Is there a complete gap above band 1 of a hexagonal lattice with plane group p3?

An atom in the infinite continuum has H = −∇² + V with

V = −0.8 [cos x + cos y + cos(x − y)] + 0.4 [sin(2x − y) − sin(x − 2y) − sin(x + y)] − 0.3 [sin 2x − sin 2y − sin(2x − 2y)].

The coordinates are the phases bᵢ·r of the cell's reciprocal basis, so ∇² = ∂x² + ∂x∂y + ∂y², with energies in units of ħ²b₁²/2m. Reciprocal vectors G = (h, j) have integer entries, and |G|² = h² + hj + j². Bound Δ = min E₂(k) − max E₁(k), over the whole Brillouin zone of the primitive cell.

Bounds are rounded outwards (lower ones down, upper ones up), and squared distances are rounded up. Percentages and bounds on Δ come from the printed numbers, unless marked “before rounding” or “by slope”.

Term by term V ≥ −(0.8×3 + 0.4×3 + 0.3×3) = −4.5, and subdividing the cell proves V ≥ v = −2.41. Treated as separate oscillators (uncertified), the wells give Δ ≈ 1.6.

well at (in units of π) | per primitive cell | V | curvatures κ | quanta √(2κ) | lowest level
(0, 0) | 1 | −2.40 | 1.20, 1.20 | 1.55, 1.55 | −0.85
(4/3, 2/3) | 1 | 0.42 | 0.959, 0.959 | 1.38, 1.38 | 1.80

Symmetry and time reversal leave 1/6 of the zone, a triangle with corners Γ = (0, 0), K′ = (2/3, −1/3) and K = (1/3, 1/3), where |k|² ≤ 1/3. Plane waves up to a cutoff give upper bounds. On the rest H(k) ≥ d(G) = (|G| − |k|max)² − 2.41. If every d exceeds 0.2, subtracting Σ V|G⟩⟨G|V/(d − 0.2) over them (Schur) gives a lower matrix, whose levels below 0.2 are lower bounds at every k. Where a coarse search puts the edges, the two matrices give:

G² up to | waves | least d | E₁ at K′ | E₂ at M = (1/2, 0)
3 | 13 | (√4 − 0.577)² − 2.41 ≈ −0.4 | ≤ −0.92, no lower bound | ≤ 0.18, no lower bound
4 | 19 | (√7 − 0.577)² − 2.41 ≈ 1.9 | [−1.090, −1.001] | [−0.08, 0.05]
13 | 55 | (√16 − 0.577)² − 2.41 ≈ 9.3 | [−1.02701, −1.02680] | [0.00563, 0.00598]
27 | 97 | (√28 − 0.577)² − 2.41 ≈ 19.8 | [−1.02694, −1.02693] | [0.00573, 0.00574]

With 97 waves, the symmetry points and corners show that Δ ≤ 0.01 + 1.03 = 1.04:

k | levels for V = 0 | E₁ | E₂
Γ | 0, 1 (×6) | [−1.04, −1.03] | [0.10, 0.11]
M = (1/2, 0) | 1/4 (×2) | [−1.03, −1.02] | [0.00, 0.01]
K′ | 1/3 (×3) | [−1.03, −1.02] | [0.01, 0.02]

In between, use that H(k) − |k|² is affine in k. Cut the domain into six cells and freeze the lowest state of each centre. Its energy is at least E₁ and convex in k, so the corners prove E₁ ≤ −0.99:

corners | top Ritz value there
Γ, (1/3, −1/6), (1/6, 1/6) | −1.01, −1.00, −1.00
(1/6, 1/6), (1/3, −1/6), (1/3, 1/12) | −1.01, −1.00, −1.02
(1/6, 1/6), (1/3, 1/12), K | −1.01, −1.02, −0.99
(1/3, −1/6), (1/2, 0), (1/3, 1/12) | −1.00, −1.01, −1.02
(1/3, −1/6), K′, (1/2, 0) | −1.00, −0.99, −1.00
(1/3, 1/12), (1/2, 0), K | −1.01, −1.01, −0.99

For E₂, cut the domain afresh, and in each cell add to the lower matrix a large multiple of the projector on the centre's lowest state. That has rank one, so the least eigenvalue μ is still at most E₂. For any point c, μ − |k − c|² is concave in k, so its least value at the corners bounds the whole cell. With rounded entries this gives E₂ ≥ −0.03:

corners | μ there | c | squared distance to c | least difference
Γ, (1/3, −1/6), (1/6, 1/6) | 0.08, 0.02, 0.02 | (0.25, 0) | 0.07, 0.03, 0.03 | −0.01
(1/6, 1/6), (1/3, −1/6), (1/3, 1/12) | 0.04, 0.04, 0.01 | (0.33, 0.02) | 0.03, 0.04, 0.01 | 0.00
(1/6, 1/6), (1/3, 1/12), K | 0.03, 0.01, −0.01 | (0.33, 0.25) | 0.05, 0.03, 0.01 | −0.02
(1/3, −1/6), (1/2, 0), (1/3, 1/12) | 0.03, −0.01, 0.01 | (0.46, −0.04) | 0.05, 0.01, 0.02 | −0.02
(1/3, −1/6), K′, (1/2, 0) | 0.02, 0.00, −0.01 | (0.54, −0.15) | 0.05, 0.03, 0.02 | −0.03
(1/3, 1/12), (1/2, 0), K | 0.01, 0.00, 0.00 | (0.42, 0.17) | 0.03, 0.03, 0.03 | −0.03

Conversely, E₁ ≥ −1.0269380 at K and E₂ ≤ 0.0057319 at M = (1/2, 0), so Δ ≤ 1.0326699. The slack is the distance to that, as a share of its size. Now bisect the worst cell repeatedly, each half keeping its parent's bound if that is better. Here the corner values and distances aren't rounded. For comparison, the last column uses only that √(E + 2.41) has slope at most 1 in k, with at least as many cells.

cells | max E₁ ≤ | min E₂ ≥ | Δ ≥ | slack | time | Δ ≥, by slope
1 + 1 | −0.91 | −0.16 | 0.75 | 27% | 22 ms | −0.77
6 + 6 | −0.995 | −0.024 | 0.971 | 6.0% | 0.2 s | 0.09
24 + 24 | −1.0189 | 0.0039 | 1.0228 | 0.96% | 0.6 s | 0.56
100 + 100 | −1.0257 | 0.0057 | 1.0314 | 0.12% | 2.7 s | 0.80
400 + 100 | −1.0269331 | 0.0057303 | 1.0326634 | 0.00063% | 5.0 s | 0.92

So 1.0326634 ≤ Δ ≤ 1.0326699, and the gap is complete. Before rounding, the cutoff's uncertainty in the two levels behind the upper bound makes up 34% of this interval. Discarding the cells whose bounds rule them out puts the maximum within 0.066 of K and the minimum within 0.012 of M = (1/2, 0), up to symmetry, so the gap is indirect. The oscillator estimate is about 1.5 times the gap.

The same proof at other depths gives:

V scaled by | max E₁ | min E₂ | Δ
0.25 | [0.08, 0.09] | [0.31, 0.32] | [0.22, 0.24]
0.5 | [−0.25, −0.24] | [0.30, 0.31] | [0.54, 0.56]
0.75 | [−0.63, −0.62] | [0.20, 0.21] | [0.82, 0.84]
1 | [−1.0269380, −1.0269331] | [0.0057303, 0.0057319] | [1.0326634, 1.0326699]